Necessary and sufficient conditions for the finite-range well r²(1 − r³)² to bind

In the continuum in three dimensions, H = −∇² − g v(r) (ħ = 1, mass ½), with v(r) = r²(1 − r³)² for r < 1 and v = 0 beyond. For angular momenta ℓ = 0, 1, 3, 5, 6, 7 and 15, bound the coupling at which the first bound state appears.

Bounds and their coefficients are rounded outwards (lower bounds down, sufficient couplings up). The table of lower bounds and the errors come from the printed numbers.

With t = ln r and λ = ℓ + ½, a sector binds exactly when some w(t), which stands for √r times the radial function, has ∫(w′² + λ²w²) dt < g∫q w² dt, where q = r²v. Hölder's inequality and the sharp Sobolev inequality on the line then require g^p I(p) ≥ C(2λ)^(2p−1), with I(p) = ∫q^p dt and C = p^p Γ(p)²/((p − 1)^(p−1) Γ(2p)) (Glaser–Martin–Grosse–Thirring). p = 1 is Bargmann's condition.

I(1) = ∫₀¹ [r³ − 2r⁶ + r⁹] dr = 1/4 − 2/7 + 1/10 = 9/140 ≈ 0.0642857, so g ≥ 280λ/9
I(5/4) ≈ 0.0323202, so g ≥ 40.159λ^(6/5)
I(3/2) ≈ 0.0166667, so g ≥ 39.139λ^(4/3)
I(2) = ∫₀¹ [r⁷ − 4r¹⁰ + 6r¹³ − 4r¹⁶ + r¹⁹] dr = 1/8 − 4/11 + 3/7 − 4/17 + 1/20 = 243/52360 ≈ 0.00464095, so g ≥ 33.899λ^(3/2)
I(3) = ∫₀¹ [r¹¹ − 6r¹⁴ + 15r¹⁷ − 20r²⁰ + 15r²³ − 6r²⁶ + r²⁹] dr = 1/12 − 2/5 + 5/6 − 20/21 + 5/8 − 2/9 + 1/30 = 1/2520 ≈ 0.000396825, so g ≥ 26.277λ^(5/3)
I(4) = ∫₀¹ [r¹⁵ − 8r¹⁸ + 28r²¹ − 56r²⁴ + 70r²⁷ − 56r³⁰ + 28r³³ − 8r³⁶ + r³⁹] dr = 1/16 − 8/19 + 14/11 − 56/25 + 5/2 − 56/31 + 14/17 − 8/37 + 1/40 = 59049/1630116400 ≈ 0.0000362238, so g ≥ 22.117λ^(7/4)
I(6) = ∫₀¹ [r²³ − 12r²⁶ + 66r²⁹ − 220r³² + 495r³⁵ − 792r³⁸ + 924r⁴¹ − 792r⁴⁴ + 495r⁴⁷ − 220r⁵⁰ + 66r⁵³ − 12r⁵⁶ + r⁵⁹] dr = 1/24 − 4/9 + 11/5 − 20/3 + 55/4 − 264/13 + 22 − 88/5 + 165/16 − 220/51 + 11/9 − 4/19 + 1/60 = 1/3023280 ≈ 3.30767×10⁻⁷, so g ≥ 17.940λ^(11/6)
p → ∞ is Hardy's bound. q peaks at r ≈ 0.737, where dq/dr = 4r³ − 14r⁶ + 10r⁹ vanishes, and q ≤ 0.10611 gives g ≥ 9.4241λ².

The resulting lower bounds on g are:
ℓ | p = 1 | 5/4 | 3/2 | 2 | 3 | 4 | 6 | ∞
0 | 15.5 | 17.48 | 15.5 | 11.9 | 8.27 | 6.57 | 5.03 | 2.35
1 | 46.6 | 65.3 | 67.2 | 62.2 | 51.6 | 44.9 | 37.7 | 21.2
3 | 108 | 180 | 207 | 221.9 | 212 | 198 | 178 | 115
5 | 171 | 310 | 379 | 437 | 450.3 | 436 | 408 | 285
6 | 202 | 379 | 474 | 561 | 594.8 | 585 | 554 | 398
7 | 233 | 450 | 574 | 696 | 755.1 | 751 | 721 | 530
15 | 482 | 1076 | 1512 | 2068 | 2531 | 2677 | 2729 | 2264

Martin's s-wave condition is g² ∫v dr ∫r²v dr ≥ 1. Here ∫v dr = 1/3 − 1/3 + 1/9 = 1/9 ≈ 0.111111 and ∫r²v dr = 1/5 − 1/4 + 1/11 = 9/220 ≈ 0.0409091, so g ≥ 14.8.

Any trial w gives a sufficient coupling, the left side's integral over the right's. Calogero's has a kink at r = R, and the Sobolev optimizers are smooth.
ℓ = 0: √min(r/R, R/r) with R = 0.66 gives 1/0.052263, or 19.2. √sech(ln(r/0.62)) gives (3π/8)/0.0617642, or 19.1.
ℓ = 1: min(r/R, R/r)^(3/2) with R = 0.68 gives 3/0.037641, or 79.8. √sech(3 ln(r/0.66)) gives (9π/8)/0.0513023, or 68.90.
ℓ = 3: min(r/R, R/r)^(7/2) with R = 0.7 gives 7/0.023594, or 297. sech(7 ln(r/0.68)/2) gives (28/3)/0.0410791, or 227.3.
ℓ = 5: min(r/R, R/r)^(11/2) with R = 0.71 gives 11/0.016907, or 651. sech²(11 ln(r/0.69)/4) gives (88/5)/0.0380906, or 462.1.
ℓ = 6: min(r/R, R/r)^(13/2) with R = 0.72 gives 13/0.014757, or 881. sech²(13 ln(r/0.69)/4) gives (104/5)/0.0343905, or 604.9.
ℓ = 7: min(r/R, R/r)^(15/2) with R = 0.72 gives 15/0.013069, or 1148. sech²(15 ln(r/0.7)/4) gives 24/0.0312403, or 768.3.
ℓ = 15: min(r/R, R/r)^(31/2) with R = 0.73 gives 31/0.0067057, or 4623. sech⁵(31 ln(r/0.71)/10) gives (15872/231)/0.0250044, or 2748.0.

A validated node count gives the true thresholds, and relative errors are measured from the middle of its interval. The table has them for the better upper bound and for the best finite p above. Its last columns share out the latter's loss, unless that is negligible, between the two inequalities, in the true state (uncertified).
ℓ | between | upper bound's error | p | its error | Hölder's share | Sobolev's
0 | 18.042 and 18.043 | 5.9% | 5/4 | 3.1% | 81% | 19%
1 | 68.626 and 68.627 | 0.40% | 3/2 | 2.1% | 86% | 14%
3 | 226.20 and 226.21 | 0.48% | 2 | 1.9% | 82% | 18%
5 | 458.29 and 458.30 | 0.83% | 3 | 1.7% | 73% | 27%
6 | 602.29 and 602.30 | 0.43% | 3 | 1.2% | 77% | 23%
7 | 764.95 and 764.96 | 0.44% | 3 | 1.3% | 75% | 25%
15 | 2741.15 and 2741.16 | 0.25% | 6 | 0.44% | 67% | 33%